Effective mass along ∇y from the ground state's density, in a rectangular lattice with plane group p2gg

In the infinite continuum, H = −∇² + (∇²√ρ)/√ρ has ground state √ρ, where

ρ = 1 + 0.25 C₁ − 0.5 C₂ + 0.5 C₃
C₁ = cos x cos y
C₂ = sin 2x sin y
C₃ = sin x sin 2y

The coordinates are the phases of the reciprocal basis vectors, in which ∇² = ∂x² + 1.5∂y². For small k along ∇y the lowest band is φ|k|². Bound φ = m/m*, which is also a mean-field condensate's superfluid fraction at this density.

Bounds are rounded outwards (lower ones down, upper ones up). Percentages come from the printed numbers.

For periodic u, the state √ρ exp(iκ(y + u)) has energy κ²J, where J = ⟨ρ|∇(y + u)|²⟩ is a mean over the cell. The best u is exact to order κ², so φ = min J/1.5. Subdividing the cell proves 0.14 ≤ ρ ≤ 1.7, so φ ≥ 0.14. By Cauchy–Schwarz, any conserved current also gives a lower bound. A uniform one gives φ ≥ 1/⟨1/ρ⟩ ≥ 0.76, and straight streamlines (Leggett) the mean of each line's harmonic mean, φ ≥ 0.78. At fixed y, ρ averages to 1, so no u(y) improves on φ ≤ 1.

Any u has a residual r = ∇·ρ∇(y + u), and correcting it would lower J by exactly ⟨r (−∇·ρ∇)⁻¹ r⟩. Replacing ρ there by its extremes puts the minimum between J − R/0.14 and J − R/1.7, where R = ⟨r (−∇²)⁻¹ r⟩. These 15 waves are needed, with −∇²f = tf:

wave | t | mean square
f₁ = cos x sin y | 2.5 | 1/4
f₂ = sin 2x cos y | 5.5 | 1/4
f₃ = sin x cos 2y | 7 | 1/4
f₄ = sin x | 1 | 1/2
f₅ = sin 2y | 6 | 1/2
f₆ = sin 3x | 9 | 1/2
f₇ = cos 2x sin 2y | 10 | 1/4
f₈ = cos 3x sin y | 10.5 | 1/4
f₉ = cos x sin 3y | 14.5 | 1/4
f₁₀ = sin 3x cos 2y | 15 | 1/4
f₁₁ = sin 2x cos 3y | 17.5 | 1/4
f₁₂ = cos 4x sin 2y | 22 | 1/4
f₁₃ = cos 3x sin 3y | 22.5 | 1/4
f₁₄ = sin 4y | 24 | 1/2
f₁₅ = cos 2x sin 4y | 28 | 1/4

∇y·∇C₁ = −1.5 f₁, ∇y·∇C₂ = 1.5 f₂ and ∇y·∇C₃ = 3 f₃. So u = 0 has r = −0.375 f₁ − 0.75 f₂ + 1.5 f₃ and R = 0.375²×(1/4)/2.5 + 0.75²×(1/4)/5.5 + 1.5²×(1/4)/7 ≈ 0.1200, giving 0.428 ≤ φ ≤ 0.953, which gains nothing from below. Next vary u in f₁, f₂ and f₃.

−∇·(C₁∇f₁) = (3/4) f₅ + (5/4) f₇
−∇·(C₂∇f₁) = −(1/2) f₃ − (1/4) f₄ + (3/4) f₆ − (3/2) f₁₀
−∇·(C₃∇f₁) = (1/8) f₂ − (13/8) f₁₁
−∇·(C₁∇f₂) = (5/4) f₃ + (1/2) f₄ + (3/2) f₆ + (9/4) f₁₀
−∇·(C₂∇f₂) = (3/4) f₅ − (11/4) f₁₂
−∇·(C₃∇f₂) = (1/8) f₁ − (9/8) f₈ + (13/8) f₉ − (21/8) f₁₃
−∇·(C₁∇f₃) = (5/4) f₂ + (11/4) f₁₁
−∇·(C₂∇f₃) = −(1/2) f₁ + (3/2) f₈ + 2 f₉ − 3 f₁₃
−∇·(C₃∇f₃) = 3 f₁₄ − (7/2) f₁₅

With coefficients c₁, c₂ and c₃, J = 1.5 + 0.1875 c₁ + 0.375 c₂ − 0.75 c₃ + 0.625 c₁² + 0.03125 c₁c₂ + 0.125 c₁c₃ + 1.375 c₂² + 0.15625 c₂c₃ + 1.75 c₃². Near its minimum, u = −0.17 f₁ − 0.15 f₂ + 0.23 f₃ has J ≈ 1.3715 and
r = 0.001875 f₁ + 0.01375 f₂ − 0.020625 f₃ + 0.04 f₄ − 0.024375 f₅ − 0.0075 f₆ + 0.053125 f₇ + 0.088125 f₈ + 0.351875 f₉ + 0.211875 f₁₀ − 0.29625 f₁₁ + 0.20625 f₁₂ − 0.541875 f₁₃ − 0.345 f₁₄ + 0.4025 f₁₅.
Then R ≈ 0.01294 (its largest parts being 25% from f₁₃, 19% from f₁₄ and 16% from f₉), so 0.852 ≤ φ ≤ 0.910. The best u has the symmetry of ∇y·∇ρ, and all such waves up to a cutoff give:

symmetrized waves in u | J/1.5 ≤ | φ ≥ | φ ≤ | width/(1 − φ) | time
5 with t ≤ 7 | 0.914 | 0.857 | 0.910 | 54% | 0.7 ms
12 with t ≤ 17.5 | 0.911 | 0.868 | 0.907 | 40% | 0.8 ms
27 with t ≤ 41.5 | 0.9028 | 0.8979 | 0.9024 | 4.6% | 9 ms
60 with t ≤ 94.5 | 0.90172 | 0.90109 | 0.90166 | 0.58% | 1 ms
133 with t ≤ 206.5 | 0.901558 | 0.901532 | 0.901556 | 0.024% | 2 ms
293 with t ≤ 454.5 | 0.90155063 | 0.90155033 | 0.90155061 | 0.00028% | 23 ms

So 1.10920007 ≤ m*/m ≤ 1.10920042. Second order in ρ − 1 gives 1 − 0.1200/1.5, which is provably too high, by about 19% of 1 − φ. Along ∇x, φ lies in [0.9297, 0.9298], so that direction is lighter.

Changing the modulation gives:

ρ | second order | certified φ
1 + 0.125 C₁ − 0.25 C₂ + 0.25 C₃ | 0.9800 | [0.9787, 0.9788]
1 − 0.125 C₁ + 0.25 C₂ − 0.25 C₃ | 0.9800 | [0.9802, 0.9803]
1 − 0.5 C₂ + 0.5 C₃ | 0.9294 | [0.9215, 0.9216]
1 + 0.25 C₁ + 0.5 C₃ | 0.9371 | [0.9334, 0.9335]
1 + 0.25 C₁ − 0.5 C₂ | 0.9736 | [0.9721, 0.9722]